Bounds on the magnetization of the extended Hubbard model on the staggered dimer ladder at n = 1

Spin-½ electrons move on an infinite one-dimensional lattice with sites A, B, C and D in each cell. Each cell's bonds, with the far end's cell offset in brackets, are of three types:
  α (strong legs): A–B, D–C(1), with t = 1, V = 2
  β (weak legs): C–D, B–A(1), with t = 0.8, V = 1.6
  γ (rungs): A–C, B–D, with t = 0.5, V = 1
Each site has three bonds.

  H = Σ_bonds [−t T_ij + V q_i q_j] + Σ_sites (U/2) q_i²,

with T_ij = Σ_σ (c†_iσ c_jσ + h.c.) and q_i = n_i − 1. Here U = 3. There is n = 1 electron per site. Let m be twice the total Sᶻ per site, and e(m) the lowest energy per site at that m. How large can m be in a ground state, with and without a field term −b m?

Bounds are rounded outwards (lower ones down, upper ones up), and the lines' intercepts down. Percentages come from the printed numbers, and the percentage of saturation is rounded up.

Lower bounds come from Anderson's argument. In a symmetry-averaged state equivalent terms have equal means, so one cell of H − 2bSᶻ has the same mean as any cluster operator h with the same total coefficient for each type of term. That mean is at least the lowest level of h over all particle numbers. All sites are equivalent. The coefficients are optimized on the sites A0 B0 D0 A1, and then on A0 B0 C0 D0 A1 B1 C1, there with T_ij and S_i·S_j allowed on further pairs (S_i the spin at i), in 4 s a point. Sites are named by position, so B1 is site B of cell 1. Upper bounds are from matrix-product states of bond dimension up to 56. The gap between the two is given relative to the energy 1.197 that the lowest trial state gains over uncorrelated sites, filled at random so as to minimize just the on-site terms. These have energy 0.

At m = 1/4, with sites numbered from 1 as listed, the coefficients on four sites, at b = 1.03, round to
  h = −2 T_12 − 1.6 T_24 − T_23 + 1.23 q_1² + 3.27 q_2² + 0.35 q_3² + 1.15 q_4² + 4 q_1 q_2 + 3.2 q_2 q_4 + 2 q_2 q_3 − 2.21 Sᶻ_1 − 5.25 Sᶻ_2 + 0.21 Sᶻ_3 − 0.99 Sᶻ_4.
With 0, 1, 2, … electrons the lowest levels are about 15.20, −0.62, −5.820, −5.809, −5.825, −5.809, −5.820, −0.62, 15.20. The proved minimum gives e ≥ [−5.8250 + 1.03]/4 ≥ −1.199. A separate certificate, not shown, has less rounded coefficients, and its own minimum over all particle numbers gives −1.198.

At m = 5/6, the coefficients on four sites, at b = 1.8, round to
  h = −2 T_12 − 1.6 T_24 − T_23 + 0.74 q_1² + 4.95 q_2² − 0.2 q_3² + 0.51 q_4² + 4 q_1 q_2 + 3.2 q_2 q_4 + 2 q_2 q_3 − 3.37 Sᶻ_1 − 7.2 Sᶻ_2 − 1.38 Sᶻ_3 − 2.45 Sᶻ_4.
The levels are about 15.20, −3.14, −6.26, −6.92, −7.200, −6.92, −6.26, −3.14, 15.20. The proved minimum gives e ≥ [−7.2005 + 1.8 × 10/3]/4 ≥ −0.301.

The table's other lower bounds, including all those on 7 sites, come from separate certificates that are not shown. Unless stated otherwise, what follows uses the better lower bound in each row. Full polarization is m = 1. Each certificate holds at every m, as a line of slope b below e(m).
m | lower bound, 4 sites | lower bound, 7 sites | upper bound | gap | the better bound's line
0 | −1.346 | −1.249 | −1.197 | 4.3% | −1.249 − 0.001m
1/4 | −1.198 | −1.017 | −0.834 | 15% | −1.316 + 1.195m
1/2 | −0.901 | −0.713 | −0.604 | 9.1% | −1.331 + 1.236m
2/3 | −0.601 | −0.504 | −0.433 | 5.9% | −1.35 + 1.268m
3/4 | −0.451 | −0.386 | −0.336 | 4.2% | −1.542 + 1.541m
5/6 | −0.301 | −0.257 | −0.229 | 2.3% | −1.542 + 1.541m
The fully polarized state is a single product state, with e(1) = 0 exactly.

Without a field, no line may lie above a trial energy at the ground state's m. Here the state with m = 0 reaches −1.197, so m ≤ (−1.197 + 1.316)/1.195 ≤ 0.10. That is 10% of saturation at most. By convexity and spin reversal e(0) is the minimum, so full polarization costs at least 0.000 + 1.197 = 1.197 and at most 0.000 + 1.249 = 1.249 per site. To beat the state with m = 5/6, saturation needs b ≥ (0.000 + 0.229)/(1/6) ≥ 1.374.

In a field, m minimizes e − bm. A line a + sm and a trial value Φ of e − bm then require a + (s − b)m ≤ Φ.
  At b = 0.3 the state with m = 0 reaches −1.197, so m ≤ (−1.197 + 1.316)/(1.195 − 0.3) ≤ 0.14.
  At b = 0.6 the state with m = 0 reaches −1.197, so m ≤ (−1.197 + 1.316)/(1.195 − 0.6) ≤ 0.20.
  At b = 0.9 the state with m = 0 reaches −1.197, so m ≤ (−1.197 + 1.331)/(1.236 − 0.9) ≤ 0.40.
  At b = 1.2 the state with m = 3/4 reaches −1.236, so m ≤ (−1.236 + 1.542)/(1.541 − 1.2) ≤ 0.90.

Convexity also brackets the field that holds a given m between chords:
  m = 1/4: b ≥ (−1.017 + 1.197)/0.25 ≥ 0.72 and b ≤ (−0.229 + 1.017)/(7/12) ≤ 1.36
  m = 1/2: b ≥ (−0.713 + 1.197)/0.5 ≥ 0.96 and b ≤ (0.000 + 0.713)/0.5 ≤ 1.43
  m = 2/3: b ≥ (−0.504 + 1.197)/(2/3) ≥ 1.03 and b ≤ (0.000 + 0.504)/(1/3) ≤ 1.52
  m = 3/4: b ≥ (−0.386 + 1.197)/0.75 ≥ 1.08 and b ≤ (0.000 + 0.386)/0.25 ≤ 1.55
  m = 5/6: b ≥ (−0.257 + 1.197)/(5/6) ≥ 1.12 and b ≤ (0.000 + 0.257)/(1/6) ≤ 1.55